Anticommuting sets for a compass model on an infinite decorated chain of four sites per cell

Each site has a spin ½ with Pauli matrices X, Y, Z, and a string is a product of these. H is the sum of h over all shifts of the site numbers by multiples of 4. Enclose the ground-state energy per cell, e₀, for
  (a) h = −Z₁Z₂ − X₁X₄ − X₂X₆ − 4Z₃Z₄ − X₃X₆ − Y₄Y₆
  (b) h = X₁X₂ + Y₁Y₄ + X₂X₆ + X₃X₄ + Y₃Y₆ + Z₄Z₆
  (c) h = Y₁Y₂ + X₁X₄ + X₂X₆ + Y₃Y₄ + Z₃Z₆ + 4Z₄Z₆

Bounds are rounded outwards (lower ones down, upper ones up). Percentages come from the rounded numbers as printed.

(a) Giving each term its own lowest eigenvalue, e₀ ≥ −9. After averaging the state over shifts, a string and its shifts have the same mean. These terms anticommute:
  Z₁Z₂ with X₁X₄, X₂X₆
  X₁X₄ with Z₃Z₄, Y₄Y₆
  X₂X₆ with Y₄Y₆, Z₅Z₆
  Z₃Z₄ with X₃X₆, Y₄Y₆
  X₃X₆ with Y₄Y₆, Z₅Z₆
  Y₄Y₆ with Z₅Z₆, X₆X₁₀
A sum Σ aP of mutually anticommuting strings squares to Σ a², so it is at least −√(Σ a²). Splitting the terms into such groups,
  −Z₁Z₂ − X₁X₄ ≥ −√(1 + 1) = −√2
  −4Z₃Z₄ − X₃X₆ − Y₄Y₆ ≥ −√(16 + 1 + 1) = −3√2
  −X₂X₆ ≥ −1
and e₀ ≥ −1 − 4√2 ≥ −6.6569.

Putting a = ⟨P⟩ gives Σ⟨P⟩² ≤ 1 on any such set. These inequalities can be added with weights, even where the sets overlap. The weighted sets
  3 × {X₁X₄, Z₃Z₄, Y₄Y₆}
  3 × {Z₃Z₄, X₃X₆, Y₄Y₆}
  2 × {X₂X₆, Y₄Y₆, Z₅Z₆}
add up to 2⟨Z₁Z₂⟩² + 3⟨X₁X₄⟩² + 2⟨X₂X₆⟩² + 6⟨Z₃Z₄⟩² + 3⟨X₃X₆⟩² + 8⟨Y₄Y₆⟩² ≤ 8. By Cauchy–Schwarz, with each squared coupling divided by its coefficient in that sum,
  ⟨h⟩² ≤ 8·(1/2 + 1/3 + 1/2 + 16/6 + 1/3 + 1/8) = 107/3,
so e₀ ≥ −5.9722.

For an upper bound, take these blocks side by side (unnormalized, with Z = 1 on ↑), repeated every four sites:
  3|↑↑⟩ + 2|↑↓⟩ − 2|↓↑⟩ − 3|↓↓⟩ on sites 1 and 2, with ⟨X₁⟩ = −12/13, ⟨X₂⟩ = 12/13, ⟨Y₂⟩ = 0, ⟨Z₁Z₂⟩ = 5/13
  5|↑↑⟩ − |↑↓⟩ + |↓↑⟩ − 5|↓↓⟩ on sites 3 and 4, with ⟨X₃⟩ = 5/13, ⟨X₄⟩ = −5/13, ⟨Y₄⟩ = 0, ⟨Z₃Z₄⟩ = 12/13
A term's mean is the product of its parts' means in the blocks. This gives ⟨h⟩ = −5/13 − (−12/13)·(−5/13) − (12/13)·(12/13) − 4·(12/13) − (5/13)·(12/13) = −953/169 ≤ −5.6390.

Hence −5.9722 ≤ e₀ ≤ −5.6390, a gap of 5.9% of the trial energy's depth below the spectrum's mean (at 0). A ring of 12 sites gives −5.793 (uncertified).

(b) Term by term, e₀ ≥ −6. These terms anticommute:
  X₁X₂ with Y₁Y₄
  Y₁Y₄ with X₃X₄, Z₄Z₆
  X₂X₆ with Y₃Y₆, Z₄Z₆
  X₃X₄ with Y₃Y₆, Z₄Z₆
  Y₃Y₆ with Z₄Z₆, X₅X₆, X₆X₁₀
  Z₄Z₆ with X₅X₆, X₆X₁₀
Grouping the terms,
  X₃X₄ + Y₁Y₄ ≥ −√(1 + 1) = −√2
  X₂X₆ + Z₄Z₆ + Y₃Y₆ ≥ −√(1 + 1 + 1) = −√3
  X₁X₂ ≥ −1
and e₀ ≥ −1 − √2 − √3 ≥ −4.1463.

The weighted sets
  1 × {X₁X₂, Y₁Y₄}
  3 × {Y₁Y₄, X₃X₄, Z₄Z₆}
  3 × {X₂X₆, Y₃Y₆, Z₄Z₆}
  2 × {Y₃Y₆, Z₄Z₆, X₅X₆}
add up to 3⟨X₁X₂⟩² + 4⟨Y₁Y₄⟩² + 3⟨X₂X₆⟩² + 3⟨X₃X₄⟩² + 5⟨Y₃Y₆⟩² + 8⟨Z₄Z₆⟩² ≤ 9. By Cauchy–Schwarz,
  ⟨h⟩² ≤ 9·(1/3 + 1/4 + 1/3 + 1/3 + 1/5 + 1/8) = 567/40,
so e₀ ≥ −9√70/20 ≥ −3.7650.

For an upper bound, take these blocks side by side, repeated every eight sites:
  3|↑↑⟩ + 2|↑↓⟩ + 2|↓↑⟩ + 3|↓↓⟩ on sites 1 and 4, with ⟨X₁⟩ = ⟨X₄⟩ = 12/13, ⟨Z₄⟩ = 0, ⟨Y₁Y₄⟩ = −5/13
  3|↑↑↑⟩ + 4|↑↑↓⟩ − 3|↑↓↑⟩ − 4|↑↓↓⟩ − 4|↓↑↑⟩ − 3|↓↑↓⟩ + 4|↓↓↑⟩ + 3|↓↓↓⟩ on sites 3, 5 and 6, with ⟨X₃⟩ = ⟨X₅X₆⟩ = −24/25, ⟨Y₅⟩ = ⟨Z₆⟩ = 0, ⟨X₆⟩ = 24/25, ⟨Y₃Y₆⟩ = −7/25
  |↑↑↓⟩ + 4|↑↓↑⟩ − 3|↑↓↓⟩ − 3|↓↑↑⟩ + 4|↓↑↓⟩ + |↓↓↑⟩ on sites 7, 8 and 10, with ⟨Y₈⟩ = 0, ⟨X₁₀⟩ = ⟨X₇X₈⟩ = −12/13, ⟨Y₇Y₁₀⟩ = −3/13, ⟨Z₈Z₁₀⟩ = −4/13
The terms of h and of its shift by 4 give e₀ ≤ [(12/13)·(−12/13) − 5/13 + (−12/13)·(24/25) + (−24/25)·(12/13) − 7/25 − 24/25 + (24/25)·(−12/13) − 12/13 − 3/13 − 4/13]/2 ≤ −3.2983.

Hence −3.7650 ≤ e₀ ≤ −3.2983, a gap of 14% of the trial energy's depth below the spectrum's mean (at 0). A ring of 12 sites, which the trial state does not fit, gives −3.014.

(c) Term by term, e₀ ≥ −9. These terms anticommute:
  Y₁Y₂ with X₁X₄, X₂X₆
  X₁X₄ with Y₃Y₄, Z₄Z₆
  X₂X₆ with Z₃Z₆, Z₄Z₆, Y₅Y₆
  Y₃Y₄ with Z₃Z₆, Z₄Z₆
  Z₃Z₆ with Y₅Y₆, X₆X₁₀
  Z₄Z₆ with Y₅Y₆, X₆X₁₀
Grouping the terms,
  X₁X₄ + Y₃Y₄ + 4Z₄Z₆ ≥ −√(1 + 1 + 16) = −3√2
  X₂X₆ + Z₃Z₆ + Y₅Y₆ ≥ −√(1 + 1 + 1) = −√3
and e₀ ≥ −3√2 − √3 ≥ −5.9747.

The weighted sets
  5 × {X₁X₄, Y₃Y₄, Z₄Z₆}
  2 × {X₂X₆, Z₃Z₆, Y₅Y₆}
  3 × {X₂X₆, Z₄Z₆, Y₅Y₆}
add up to 5⟨Y₁Y₂⟩² + 5⟨X₁X₄⟩² + 5⟨X₂X₆⟩² + 5⟨Y₃Y₄⟩² + 2⟨Z₃Z₆⟩² + 8⟨Z₄Z₆⟩² ≤ 10. By Cauchy–Schwarz,
  ⟨h⟩² ≤ 10·(1/5 + 1/5 + 1/5 + 1/5 + 1/2 + 16/8) = 33,
so e₀ ≥ −√33 ≥ −5.7446.

For an upper bound, take these blocks side by side, repeated every four sites:
  |↑⟩ + i|↓⟩ on site 1, with ⟨X₁⟩ = 0, ⟨Y₁⟩ = 1
  i|↑↑↑⟩ + 6|↑↑↓⟩ + 5i|↓↓↑⟩ + |↓↓↓⟩ on sites 3, 4 and 6, with ⟨X₄⟩ = ⟨X₆⟩ = 0, ⟨Y₆⟩ = ⟨Y₃Y₄⟩ = −22/63, ⟨Z₃Z₆⟩ = ⟨Z₄Z₆⟩ = −59/63
This gives ⟨h⟩ = −22/63 − 22/63 − 59/63 + 4·(−59/63) = −113/21 ≤ −5.3809.

Hence −5.7446 ≤ e₀ ≤ −5.3809, a gap of 6.8% of the trial energy's depth below the spectrum's mean (at 0). A ring of 12 sites gives −5.553.